Frustration among twelve commuting Pauli strings on six qubits

Each site has a spin ½ with Pauli matrices X, Y, Z, and a string is a product of these. Using the relations among its commuting terms, find the lowest eigenvalue E₀ of
  (a) H = −Z₁Z₄X₆ − 3Z₂Z₄Y₅ − Z₃Y₅X₆ − 2Z₁X₂Y₃Z₅ − 2Z₁Z₂Y₅X₆ + 2Y₁X₂X₅Y₆ + 3Y₁X₃Z₄Y₆ + 2X₁Y₃Y₅Y₆ + 3Z₁Y₄Z₅Y₆ − Y₂X₃X₄Z₆ − 2Y₂Y₃X₅X₆ − Z₂Y₄X₅Z₆
  (b) H = −Z₁Z₃Y₆ + 3Y₁X₄Z₆ − 2Z₂Z₃Z₅ − 2X₂X₄X₅ − 2Y₁Y₂Y₃Z₅ + X₁X₂Y₃Y₆ + 3X₁Z₂Y₄Z₆ + Y₁X₂X₅Z₆ + 3Z₁Z₂Z₅Y₆ + 3Z₁Z₃Z₄Z₅ − 2Z₂Z₃Z₄Y₆ + 3X₂X₃X₄Z₆
  (c) H = −Z₁X₂Z₃ − 2X₁Y₃X₆ − 3Z₁Z₄Z₆ − 3Z₃X₅Z₆ − 2X₄Z₅X₆ − 2Z₁Y₂X₃Z₅ − 3Y₁X₂X₃X₆ − Y₁Z₂Y₄Z₆ − Y₁Y₃Z₄Y₆ − X₁X₃X₅Y₆ − 3Z₁Y₄Z₅Y₆ − X₂Y₄Y₅X₆
  (d) H = −3Z₁Z₂Z₃ − 3X₁X₂Z₄ − X₁Y₃X₆ − X₂Y₃X₅ − 2Z₂Y₄Z₅ + Z₃Z₅Z₆ − 3Z₄X₅X₆ − 2Z₁Y₂X₃X₅ − 3Z₁Z₃Y₄Z₅ + 2X₁Y₃Z₄X₅ − 2Y₂Y₃Y₄Y₅ − 3X₂X₃Y₅Z₆

(a) Give each string the sign that H favours: g₁ = Z₁Z₄X₆, g₂ = Z₂Z₄Y₅, g₃ = Z₃Y₅X₆, g₄ = Z₁X₂Y₃Z₅, g₅ = Z₁Z₂Y₅X₆, g₆ = −Y₁X₂X₅Y₆, g₇ = −Y₁X₃Z₄Y₆, g₈ = −X₁Y₃Y₅Y₆, g₉ = −Z₁Y₄Z₅Y₆, g₁₀ = Y₂X₃X₄Z₆, g₁₁ = Y₂Y₃X₅X₆, g₁₂ = Z₂Y₄X₅Z₆. With the projectors uₖ = (1 − gₖ)/2,
  H = −23 + 2u₁ + 6u₂ + 2u₃ + 4u₄ + 4u₅ + 4u₆ + 6u₇ + 4u₈ + 6u₉ + 2u₁₀ + 4u₁₁ + 2u₁₂.

Where a product is −1, at least one factor is −1. Among the frustrated products are
  g₄g₅g₁₁ = (−Y₂Y₃X₅X₆)(Y₂Y₃X₅X₆) = −1, so u₄ + u₅ + u₁₁ ≥ 1
  g₆g₇g₁₀g₁₂ = (X₂X₃Z₄X₅)(Y₂X₃X₄Z₆)(Z₂Y₄X₅Z₆) = (−Z₂Y₄X₅Z₆)(Z₂Y₄X₅Z₆) = −1, so u₆ + u₇ + u₁₀ + u₁₂ ≥ 1
With weights 4 and 2 they add up to 4u₄ + 4u₅ + 2u₆ + 2u₇ + 2u₁₀ + 4u₁₁ + 2u₁₂ ≥ 6. No coefficient exceeds H's, so E₀ ≥ −23 + 6 = −17.

The strings g₁, g₂, g₃, g₄, g₆ and g₉ are independent, so some state has g₁ = g₂ = g₃ = g₄ = g₆ = g₉ = 1. In it
  g₅ = g₁g₂ = 1
  g₇ = g₁g₃g₄g₆ = 1
  g₈ = g₄g₆ = 1
  g₁₀ = −g₂g₃g₄g₉ = −1
  g₁₁ = −g₁g₂g₄ = −1
  g₁₂ = g₁g₂g₉ = 1
It pays for g₁₀ and g₁₁, and has energy −23 + 2 + 4 = −17. The bounds meet, so E₀ = −17.

(b) Let g₁ = Z₁Z₃Y₆, g₂ = −Y₁X₄Z₆, g₃ = Z₂Z₃Z₅, g₄ = X₂X₄X₅, g₅ = Y₁Y₂Y₃Z₅, g₆ = −X₁X₂Y₃Y₆, g₇ = −X₁Z₂Y₄Z₆, g₈ = −Y₁X₂X₅Z₆, g₉ = −Z₁Z₂Z₅Y₆, g₁₀ = −Z₁Z₃Z₄Z₅, g₁₁ = Z₂Z₃Z₄Y₆, g₁₂ = −X₂X₃X₄Z₆. Then
  H = −26 + 2u₁ + 6u₂ + 4u₃ + 4u₄ + 4u₅ + 2u₆ + 6u₇ + 2u₈ + 6u₉ + 6u₁₀ + 4u₁₁ + 6u₁₂.

Among the frustrated products are
  g₁g₃g₉ = (Z₁Z₂Z₅Y₆)(−Z₁Z₂Z₅Y₆) = −1, so u₁ + u₃ + u₉ ≥ 1
  g₅g₆g₉ = (Z₁Z₂Z₅Y₆)(−Z₁Z₂Z₅Y₆) = −1, so u₅ + u₆ + u₉ ≥ 1
  g₂g₃g₅g₁₂ = (−Y₁Z₂Z₃X₄Z₅Z₆)(Y₁Y₂Y₃Z₅)(−X₂X₃X₄Z₆) = (X₂X₃X₄Z₆)(−X₂X₃X₄Z₆) = −1, so u₂ + u₃ + u₅ + u₁₂ ≥ 1
With weights 2, 2 and 2 they add up to 2u₁ + 2u₂ + 4u₃ + 4u₅ + 2u₆ + 4u₉ + 2u₁₂ ≥ 6, so E₀ ≥ −26 + 6 = −20.

The strings g₁, g₂, g₃, g₄, g₅ and g₇ are independent, so some state has g₁ = g₂ = g₄ = g₅ = g₇ = 1, g₃ = −1. In it
  g₆ = g₁g₃g₅ = −1
  g₈ = g₂g₄ = 1
  g₉ = −g₁g₃ = 1
  g₁₀ = −g₂g₃g₇ = 1
  g₁₁ = g₁g₂g₇ = 1
  g₁₂ = −g₂g₃g₅ = 1
It pays for g₃ and g₆, and has energy −26 + 4 + 2 = −20. The bounds meet, so E₀ = −20.

(c) Let g₁ = Z₁X₂Z₃, g₂ = X₁Y₃X₆, g₃ = Z₁Z₄Z₆, g₄ = Z₃X₅Z₆, g₅ = X₄Z₅X₆, g₆ = Z₁Y₂X₃Z₅, g₇ = Y₁X₂X₃X₆, g₈ = Y₁Z₂Y₄Z₆, g₉ = Y₁Y₃Z₄Y₆, g₁₀ = X₁X₃X₅Y₆, g₁₁ = Z₁Y₄Z₅Y₆, g₁₂ = X₂Y₄Y₅X₆. Then
  H = −23 + 2u₁ + 4u₂ + 6u₃ + 6u₄ + 4u₅ + 4u₆ + 6u₇ + 2u₈ + 2u₉ + 2u₁₀ + 6u₁₁ + 2u₁₂.

Among the frustrated products are
  g₂g₃g₉ = (−Y₁Y₃Z₄Y₆)(Y₁Y₃Z₄Y₆) = −1, so u₂ + u₃ + u₉ ≥ 1
  g₃g₅g₁₁ = (−Z₁Y₄Z₅Y₆)(Z₁Y₄Z₅Y₆) = −1, so u₃ + u₅ + u₁₁ ≥ 1
  g₇g₁₀g₁₁g₁₂ = (Z₁X₂X₅Z₆)(Z₁Y₄Z₅Y₆)(X₂Y₄Y₅X₆) = (−X₂Y₄Y₅X₆)(X₂Y₄Y₅X₆) = −1, so u₇ + u₁₀ + u₁₁ + u₁₂ ≥ 1
With weights 2, 4 and 2 they add up to 2u₂ + 6u₃ + 4u₅ + 2u₇ + 2u₉ + 2u₁₀ + 6u₁₁ + 2u₁₂ ≥ 8, so E₀ ≥ −23 + 8 = −15.

The strings g₁, g₂, g₃, g₄, g₅ and g₆ are independent, so some state has g₁ = g₂ = g₃ = g₄ = g₅ = g₆ = 1. In it
  g₇ = g₁g₂ = 1
  g₈ = g₁g₂g₃g₅g₆ = 1
  g₉ = −g₂g₃ = −1
  g₁₀ = g₂g₄ = 1
  g₁₁ = −g₃g₅ = −1
  g₁₂ = g₁g₃g₄g₅ = 1
It pays for g₉ and g₁₁, and has energy −23 + 2 + 6 = −15. The bounds meet, so E₀ = −15.

(d) Let g₁ = Z₁Z₂Z₃, g₂ = X₁X₂Z₄, g₃ = X₁Y₃X₆, g₄ = X₂Y₃X₅, g₅ = Z₂Y₄Z₅, g₆ = −Z₃Z₅Z₆, g₇ = Z₄X₅X₆, g₈ = Z₁Y₂X₃X₅, g₉ = Z₁Z₃Y₄Z₅, g₁₀ = −X₁Y₃Z₄X₅, g₁₁ = Y₂Y₃Y₄Y₅, g₁₂ = X₂X₃Y₅Z₆. Then
  H = −26 + 6u₁ + 6u₂ + 2u₃ + 2u₄ + 4u₅ + 2u₆ + 6u₇ + 4u₈ + 6u₉ + 4u₁₀ + 4u₁₁ + 6u₁₂.

Among the frustrated products are
  g₃g₇g₁₀ = (X₁Y₃Z₄X₅)(−X₁Y₃Z₄X₅) = −1, so u₃ + u₇ + u₁₀ ≥ 1
  g₄g₆g₁₂ = (−X₂X₃Y₅Z₆)(X₂X₃Y₅Z₆) = −1, so u₄ + u₆ + u₁₂ ≥ 1
  g₈g₉g₁₁ = (−Y₂Y₃Y₄Y₅)(Y₂Y₃Y₄Y₅) = −1, so u₈ + u₉ + u₁₁ ≥ 1
With weights 2, 2 and 4 they add up to 2u₃ + 2u₄ + 2u₆ + 2u₇ + 4u₈ + 4u₉ + 2u₁₀ + 4u₁₁ + 2u₁₂ ≥ 8, so E₀ ≥ −26 + 8 = −18.

The strings g₁, g₂, g₃, g₄, g₅ and g₆ are independent, so some state has g₁ = g₂ = g₅ = g₆ = 1, g₃ = g₄ = −1. In it
  g₇ = g₂g₃g₄ = 1
  g₈ = g₁g₄ = −1
  g₉ = g₁g₅ = 1
  g₁₀ = −g₂g₄ = 1
  g₁₁ = −g₄g₅ = 1
  g₁₂ = −g₄g₆ = 1
It pays for g₃, g₄ and g₈, and has energy −26 + 2 + 2 + 4 = −18. The bounds meet, so E₀ = −18.